Two-electron density-matrix bounds for H₂CB, (5e, 6o)

The model geometry is planar C2v, with these bond lengths in Å: B–C 1.39; each C–H 1.10. Angle: H1–C–H2 117°. H is the Coulomb Hamiltonian of 5 electrons in the 6 natural orbitals of a ²A₁ CASSCF/STO-3G solution, with 4 inner orbitals (3 a₁, 1 b₂) kept full. This finite model is defined by its integrals in double precision, and its lower bounds say nothing about the continuum.

Orbitals (C2v labels; main atomic weights):
1 (a₁): σ(B–C); C 2p 44%, B 2s 32%
2 (b₁): π(B–C); C 2p 56%, B 2p 44%
3 (a₁): on B; B 2p 53%, B 2s 44%
4 (b₁): π*(B–C); B 2p 56%, C 2p 44%
5 (a₁): σ*(B–C); B 2p 32%, C 2s 24%, B 2s 23%
6 (b₂): B 2p

The determinant Φ with occupations |221000⟩ and unpaired spins up lies at −62.7427 hartree. E is H's lowest doublet eigenvalue, in millihartree (mEh) from there, and −E will be called the correlation energy. How closely does each positivity condition bound E, and what does it forbid?

Energy bounds are rounded outwards (lower ones down, upper ones up). The gaps and percentages that follow come from the printed numbers, and are rounded down where marked ≥.

⟨H⟩ is linear in the one- and two-electron density matrices (the moments), so its minimum under conditions that every state obeys is a lower bound, here certified in interval arithmetic. The minimizing moments are called the optimum. With annihilators a, occupations n = a†a and their total N, ⟨B†B⟩ ≥ 0 for any linear combination B of monomials aa (D), a†a† (Q) or a†a (G). For aaa (T1) or a†aa (T2), the three-electron terms cancel in ⟨B†B + BB†⟩ ≥ 0. With S_z = S = 1/2, the sum rules are ⟨X(N↑ − 3)⟩ = ⟨X(N↓ − 2)⟩ = ⟨XS₊⟩ = 0 for X = 1 or a†a. They fix 3 ↑↑, 6 ↑↓ and 1 ↓↓ electron pairs, and 3, 12 and 6 hole pairs. The 314 distinct moments fill blocks of these sizes.
operators | A₁ | A₂ | B₁ | B₂
D, Q, ΔS_z = 0 | 14 | 4 | 12 | 6
D, Q, ΔS_z = ±1 | 4 | 2 | 6 | 3
G, ΔS_z = 0 | 28 | 8 | 24 | 12
G, ΔS_z = ±1 | 14 | 4 | 12 | 6
T1, ΔS_z = ±1/2 | 27 | 18 | 28 | 17
T1, ΔS_z = ±3/2 | 4 | 6 | 6 | 4
T2, ΔS_z = ±1/2 | 99 | 54 | 96 | 57
T2, ΔS_z = ±3/2 | 27 | 18 | 28 | 17

H couples Φ by V = 156 mEh to a function with occupations |201200⟩ that lies Δ = 635 above it, so those two alone reach about Δ/2 − √(V² + Δ²/4) = −36. Full CI (59 ²A₁ functions) gives a state Ψ with the leading weights |221000⟩ 0.913, |201200⟩ 0.042, |211100⟩ 0.021, |111110⟩ 0.0079, |112100⟩ 0.0046, |120002⟩ 0.0031 and occupations 1.973, 1.879, 1.000, 0.122, 0.015, 0.011. Ψ proves E ≤ −75.1763 and is numerically exact, so a lower bound's gap to that is its own slack. Among cheaper upper bounds, CISD (27 functions) gives −72.9, CISDT (48 functions) gives −73.83 and CISDTQ (58 functions) gives −75.1578, with excitations counted by orbital occupations.

In the ladder, Pauli caps each spin orbital at one electron. An eigenvalue is the least value of a condition's mean square over B with coefficients of norm 1, and the last column has those below −10⁻⁵ of the next two conditions, at each optimum.
conditions | E ≥ | gap | gap over −E | seconds | eigenvalues
D | −1066 | 990.8237 | 1318% | 0.03 | Q −1.5, G −3.7
D+Pauli | −852 | 776.8237 | 1033% | 0.03 | Q −0.91, G −2.3
DQ | −240.6 | 165.4237 | 220% | 0.04 | G −0.44, T1 −0.22
DG | −84.24 | 9.0637 | 12% | 0.07 | Q −0.014, T1 −0.014
DQG | −83.31 | 8.1337 | 11% | 0.08 | T1 −0.0086, T2 −0.016
DQG+T1 | −78.44 | 3.2637 | 4.3% | 0.2 | T2 −0.0041
DQG+T2 | −75.3108 | 0.1345 | 0.18% | 0.8 | T1 −0.00005
DQG+T1+T2 | −75.3064 | 0.1301 | 0.17% | 0.8 | –

D alone lets orbital 3 [on B] hold 2.43 electrons, and Pauli closes 22% of the D gap.

The D+Pauli optimum violates Q, for example on orbital 3 [on B]. For B = a†₃↑a†₃↓, B†B = (1−n₃↑)(1−n₃↓) = 1 − n₃↑ − n₃↓ + n₃↑n₃↓ has the mean 0.005 in Ψ, but −0.435 in that optimum. In all, Q closes 79% of the D+Pauli gap. Imposing this inequality alone gives E ≥ −818, or 5.6% of the gain from Q.

The DQ optimum violates G, for example on orbitals 1 [σ(B–C)] and 3 [on B]. For B = a†₁↑a₃↓, B†B = (1−n₁↑)n₃↓ = n₃↓ − n₁↑n₃↓ has the mean 0.002 in Ψ, but −0.072 in that optimum. In all, G closes 95% of the DQ gap. Imposing this inequality alone gives E ≥ −238.8, or 1.1% of the gain from G. All of G on these 2 orbitals gives E ≥ −235.3, or 3.4% of that gain.

The DG optimum violates Q, for example on orbitals 1 [σ(B–C)], 2 [π(B–C)] and 4 [π*(B–C)]. Take B₁ = a†₄↑a†₄↓, B₂ = a†₂↑a†₂↓ and B₃ = a†₁↑a†₁↓.
rounded mean of | Ψ | DG
B₁†B₁ = (1−n₄↑)(1−n₄↓) = 1 − n₄↑ − n₄↓ + n₄↑n₄↓ | 0.9217 | 0.9203
B₂†B₂ = (1−n₂↑)(1−n₂↓) = 1 − n₂↑ − n₂↓ + n₂↑n₂↓ | 0.0434 | 0.0482
B₃†B₃ = (1−n₁↑)(1−n₁↓) = 1 − n₁↑ − n₁↓ + n₁↑n₁↓ | 0.0050 | 0.0086
B₁†B₂ = a₄↓a₄↑a†₂↑a†₂↓ = a†₂↑a†₂↓a₄↓a₄↑ | −0.1975 | −0.1993
B₁†B₃ = a₄↓a₄↑a†₁↑a†₁↓ = a†₁↑a†₁↓a₄↓a₄↑ | −0.0154 | −0.0300
B₂†B₃ = a₂↓a₂↑a†₁↑a†₁↓ = a†₁↑a†₁↓a₂↓a₂↑ | 0.0046 | −0.0027
For B = B₁ + 4B₂ + 4B₃, the last column gives ⟨B†B⟩ = 0.9203 + 16×0.0482 + 16×0.0086 − 8×0.1993 − 8×0.0300 − 32×0.0027 = −0.0917, against 0.1401 in Ψ. In all, Q closes 10% of the DG gap. Imposing this 3×3 block alone gives E ≥ −84.21, or 3.2% of the gain from Q. All of Q on these 3 orbitals gives E ≥ −84.18, or 6.5% of that gain.

The DQG optimum violates T1, for example on orbitals 3 [on B] and 6 [B 2p]. For B = a₆↑a₃↓a₃↑ (braces are anticommutators), {B†, B} = n₃↑n₃↓n₆↑ + (1−n₃↑)(1−n₃↓)(1−n₆↑) = 1 − n₃↑ − n₃↓ − n₆↑ + n₃↑n₃↓ + n₃↑n₆↑ + n₃↓n₆↑ has the mean 0.002 in Ψ, but −0.005 in that optimum. In all, T1 closes 60% of the DQG gap. Imposing this inequality alone gives E ≥ −83.10, or 4.3% of the gain from T1. All of T1 on these 2 orbitals gives E ≥ −83.10, or 4.3% of that gain.

The DQG optimum violates T2, for example on orbitals 1 [σ(B–C)], 2 [π(B–C)] and 3 [on B]. Take B₁ = a†₁↑a₂↓a₁↓ and B₂ = a†₃↑a₂↓a₁↓.
rounded mean of | Ψ | DQG
{B₁†, B₁} = (1−n₁↑)n₁↓n₂↓ + n₁↑(1−n₁↓)(1−n₂↓) = n₁↑ − n₁↑n₁↓ − n₁↑n₂↓ + n₁↓n₂↓ | 0.002 | 0.005
{B₂†, B₂} = n₁↓n₂↓(1−n₃↑) + (1−n₁↓)(1−n₂↓)n₃↑ | 0.002 | 0.000
{B₁†, B₂} = −[n₁↓n₂↓ − (1−n₁↓)(1−n₂↓)]a†₃↑a₁↑ = (1 − n₁↓ − n₂↓)a†₃↑a₁↑ | −0.001 | −0.007
In the last column B₂ has a mean square of about zero, which by Cauchy–Schwarz leaves no room for such a cross term. For B = B₁ + B₂, ⟨B†B + BB†⟩ = 0.005 + 0.000 − 2×0.007 = −0.009, against 0.002 in Ψ. In all, T2 closes 98% of the DQG gap. Imposing this 2×2 block alone gives E ≥ −83.16, or 1.9% of the gain from T2. All of T2 on these 3 orbitals gives E ≥ −83.13, or 2.3% of that gain.

The DQG+T1 optimum violates T2, for example on orbitals 5 [σ*(B–C)] and 6 [B 2p]. For B = a†₆↓a₆↑a₅↓, {B†, B} = n₅↓n₆↑(1−n₆↓) + (1−n₅↓)(1−n₆↑)n₆↓ = n₆↓ + n₅↓n₆↑ − n₅↓n₆↓ − n₆↑n₆↓ has the rounded mean 0.0000 in Ψ, but −0.0005 in that optimum. In all, T2 closes 96% of the DQG+T1 gap. Imposing this inequality alone gains next to nothing. All of T2 on these 2 orbitals gains next to nothing.

The optima's moments, here and above, are uncertified. In this selection, n with no arrow counts both spins, and S is an orbital's spin.
rounded mean of | Ψ | DQG+T1+T2 | DQG+T1 | DQG | DQ
n₁ | 1.973 | 1.973 | 1.970 | 1.964 | 1.813
n₂ | 1.879 | 1.878 | 1.863 | 1.844 | 1.512
n₃ | 1.000 | 1.000 | 1.004 | 1.011 | 1.081
n₄ | 0.122 | 0.122 | 0.124 | 0.127 | 0.202
n₅ | 0.015 | 0.016 | 0.017 | 0.019 | 0.128
n₆ | 0.011 | 0.011 | 0.022 | 0.036 | 0.264
a†₄↑a†₄↓a₂↓a₂↑ | −0.197 | −0.197 | −0.197 | −0.195 | −0.241
a†₆↑a†₆↓a₁↓a₁↑ | −0.045 | −0.045 | −0.052 | −0.074 | −0.128
a†₅↑a†₅↓a₁↓a₁↑ | −0.044 | −0.045 | −0.052 | −0.057 | −0.112
S₂·S₃ | −0.011 | −0.011 | −0.013 | −0.014 | −0.012
S₃·S₄ | −0.010 | −0.010 | −0.011 | −0.014 | −0.034

So −75.3064 ≤ E ≤ −75.1763. CISD provably holds at least 72.9/83.31 ≥ 87.5% of the correlation energy by DQG, and 72.9/75.3064 ≥ 96.8% by DQG+T1+T2.